4 particles with the Coulomb repulsion 1/r in a periodic 2D cell

4 identical classical particles lie in a periodic cell of area 4, which is a 1 : √2 rectangle. They and their images interact by v(r) = 1/r, in a uniform neutralizing background. Enclose e₀, the least value of the energy per particle e.

Bounds, including those on the frustration, are rounded outwards (lower ones down, upper ones up). Gaps come from the printed bounds.

The edges are 1.682, 2.378, and the wave exp(2πik·x) with indices (n₁ n₂) has k² = q/5.657, where q = 2n₁² + n₂². Take Ewald's split v = s + w with s = erfc(√π r)/r, and let a hat denote the Fourier transform. Then e = b + ½ Σ s(r) + ½ Σ m ŵ(k). The first sum is over a particle's partners and images, averaged over particles, and the second over k ≠ 0, with m = |Σ exp(2πik·x)|²/16. The constant is b = [−ŝ(0) − w(0)]/2 = −2. Both sums are nonnegative, and a particle's own images give 1.48×10⁻⁵, so e₀ ≥ −2.0000.

A Bravais lattice fits if its reciprocal basis has integer indices with determinant ±4. The best found are:
basis | q | first three r (partners) | ½ Σ s | ½ Σ m ŵ | e, at most
(1 2) (1 −2) | 6, 6 | 1.03 (4), 1.189 (2), 1.682 (2) | 0.02153414802 | 0.02153414802 | −1.956931703
(0 2) (2 1) | 4, 9 | 0.841 (2), 1.261 (4), 1.682 (2) | 0.0442 | 0.0442 | −1.9116
(0 2) (2 0) | 4, 8 | 0.841 (2), 1.189 (2), 1.456 (4) | 0.0445 | 0.0445 | −1.9110
(1 1) (1 −3) | 3, 11 | 0.728 (2), 1.394 (2), 1.456 (4) | 0.09401 | 0.09401 | −1.811
None of 304 numerical descents beats the first.

Following Delsarte and Yudin, move a function g(x) = Σ g_k cos(2πk·x)/4 from the first sum to the second. Both stay nonnegative if g lies below s summed over images and g_k ≥ −ŵ(k), and the bound rises by [g₀ − g(0)]/2. Linear programs find g, and Taylor bounds on boxes prove the inequality. Gaps are relative to the 0.0431 between b and the upper bound. Unused waves have g_k = 0, so their ½ Σ m ŵ is dropped, which is listed for the best trial on the same scale. The relaxed (dual) optimum can give an unused wave an impossible m ≤ −0.002, and the first with k² < 5.5 is named.
q up to | waves | lower bound | gap | dropped | violated | seconds
1 | 2 | −1.9854 | 66% | 50% | m(1 0) = −0.50 | 0.2
3 | 8 | −1.9785 | 50% | 50% | – | 0.1
6 | 14 | −1.95939 | 5.7% | 5.6% | – | 0.05
12 | 30 | −1.9569476 | 0.037% | under 0.1% | – | 0.2 (second of two passes)
19 | 46 | −1.95693276 | 0.0025% | under 0.1% | – | 0.07
27 | 64 | −1.956931739 | 8.4×10⁻⁵% | under 0.1% | – | 0.06 (second of two passes)
So −1.956931739 ≤ e₀ ≤ −1.956931703. The smallest gaps also reflect the solver's tolerance, which tightens from row to row.

Some waves of the best certificate, with m averaged over those related by symmetry (uncertified; 0 means zero within the solvers' tolerance):
indices | number | q | k | ŵ | ŵ + g_k | m, relaxed | m, trial
(0 1) | 2 | 1 | 0.420 | 0.694 | 0.597 | 0 | 0
(1 0) | 2 | 2 | 0.595 | 0.229 | 0.104 | 0 | 0
(1 1) | 4 | 3 | 0.728 | 0.0933 | 0.00037 | 0 | 0
(0 2) | 2 | 4 | 0.841 | 0.0417 | 0.00013 | 0 | 0
(1 2) | 4 | 6 | 1.030 | 0.00955 | 0 | 1 | 1
(2 0) | 2 | 8 | 1.189 | 0.00242 | 0 | 1 | 1
(0 3) | 2 | 9 | 1.261 | 0.00124 | 0.00050 | 0 | 0
(2 1) | 4 | 9 | 1.261 | 0.00124 | 0.00021 | 0 | 0
(1 3) | 4 | 11 | 1.394 | 0.000339 | 9.4×10⁻⁵ | 0 | 0

The infinite triangular crystal has e = −1.960515789. This cell provably frustrates it, by between 0.00358 and 0.00359 per particle.